A one-dimensional cluster A₂B₂ with contact forces

The real line holds two bosons A of mass 4 and two bosons B of mass 3. H = Σpᵢ²/2mᵢ + Σgᵢⱼδ(xᵢ − xⱼ) over six pairs (ħ = 1), where g(AA) = 1, g(AB) = −3 and g(BB) = −2. Is A₂B₂ stable, and where is the bottom E of its spectrum?

Decimal bounds, including those on the margin of stability, are rounded outwards (lower ones down, upper ones up). Percentages come from the printed bounds.

A pair of reduced mass μ has the cusp exp(−κ|x|), with κ = −μg: κ(AA) = −1 × 2 = −2, κ(AB) = 3 × 12/7 = 36/7 and κ(BB) = 2 × 3/2 = 3. So AB is bound at −½ × 36/7 × 3 = −54/7 and B₂ is bound at −½ × 3 × 2 = −3.

Hall–Post: the internal kinetic energy is the sum of the pairs' relative ones with weights (mᵢ + mⱼ)/14, and each weight divides that pair's energy. Dropping the AA repulsion leaves E ≥ −4 × (54/7)/(1/2) − 3/(3/7) = −481/7 ≥ −68.7143.

Barta: E is at least the least Hψ/ψ of any positive ψ. The product ψ of the six cusps cancels every δ, and decays in each gap at the rate a = Σκ of the pairs spanning it. With vᵢ = −∂ᵢ ln ψ/mᵢ, the four orderings up to reflection have
ordering | a | v | Hψ/ψ = −Σ½mv² | probability
AABB | 58/7, 144/7, 93/7 | −29/14, −43/14, 17/7, 31/7 | −841/98 − 1849/98 − 867/98 − 2883/98 = −460/7 | 0.2061
ABAB | 58/7, 79/7, 93/7 | −29/14, −1, −1/2, 31/7 | −841/98 − 3/2 − 1/2 − 2883/98 = −40 | 0.3756
ABBA | 58/7, 79/7, 58/7 | −29/14, −1, 1, 29/14 | −841/98 − 3/2 − 3/2 − 841/98 = −988/49 | 0.3012
BAAB | 93/7, 79/7, 93/7 | −31/7, 1/2, −1/2, 31/7 | −2883/98 − 1/2 − 1/2 − 2883/98 = −2932/49 | 0.1171
The least value, in AABB, proves E ≥ −460/7 ≥ −65.7143. The probabilities go as 1/Πa, halved for ABBA and BAAB with no separate mirror image, and averaging with their unrounded values gives E ≤ −41.6487.

The v need not be a gradient. Squaring ∂ᵢ + mᵢvᵢ proves E ≥ −max Σ½mv² whenever the separation speeds of two neighbours, before and after their exchange, add up to at least −2g: −2 for AA, 6 for AB and 4 for BB. The optimum rounds to this, with v reversed and negated in mirror images.
ordering | v | Σ½mv²
AABB | −1.6, −2.6, 1.79, 3.79 | 44.9923
ABAB | −2.8, −1.13, 0.48, 4.24 | 45.02255
ABBA | −3.24, −1, 1, 3.24 | 44.9904
BAAB | −3.83, 0.5, −0.5, 3.83 | 45.0067
In ABAB, for instance, AB has 1.67 + 4.33 = 6 with BAAB, BA has 1.61 + 4.39 = 6 with AABB and AB has 3.76 + 2.24 = 6 with ABBA. Hence E ≥ −45.02255.

For an upper bound, let the rate in a gap depend freely on the two groups that it separates: a = 10.2 for A–AB₂, 12.5 for B–A₂B, 19.1 for A₂–B₂ and 13 for AB–AB.
ordering | probability | v | Σ½mv² | contacts Σga
AABB | 0.2520 | −2.55, −2.225, 2.2, 25/6 | 56.21 | 10.2 − 57.3 − 25 = −72.1
ABAB | 0.3702 | −2.55, −14/15, 0.125, 25/6 | 40.38 | −30.6 − 39 − 37.5 = −107.1
ABBA | 0.2268 | −2.55, −14/15, 14/15, 2.55 | 28.62 | −30.6 − 26 − 30.6 = −87.2
BAAB | 0.1510 | −25/6, −0.125, 0.125, 25/6 | 52.15 | −37.5 + 13 − 37.5 = −62
The unrounded entries give E ≤ −43.4760, and sums of 3, 8 and 24 such functions, with identical particles told apart and then symmetrized, give −43.8230, −43.9959 and −44.0188 (1.1 s).

Against E ≤ −44.0188, relative gaps are 56% for Hall–Post, 49% for Barta and 2.2% for the unrounded v, whose bound is −45.0050 (8 ms). Dropping the AA repulsion lowers that to −49.233. Uncertified, the optimum's multipliers (and the trial state) give probability 0.351 (0.374) to ABAB, 0.306 (0.273) to AABB and 0.172 (0.203) to ABBA, the trial state's three likeliest orderings, while ⟨δ⟩ is 3.58 (4.23) for AA, 6.76 (6.66) for AB and 6.23 (6.17) for BB.

The same bound on the fragments gives thresholds of at least −23.9261 for A + AB₂, −108/7 for AB + AB, at least −14.9023 for B + A₂B and −3 for A₂ + B₂. So A₂B₂ is stable, by at least 20.0927, or about 46% of |E|.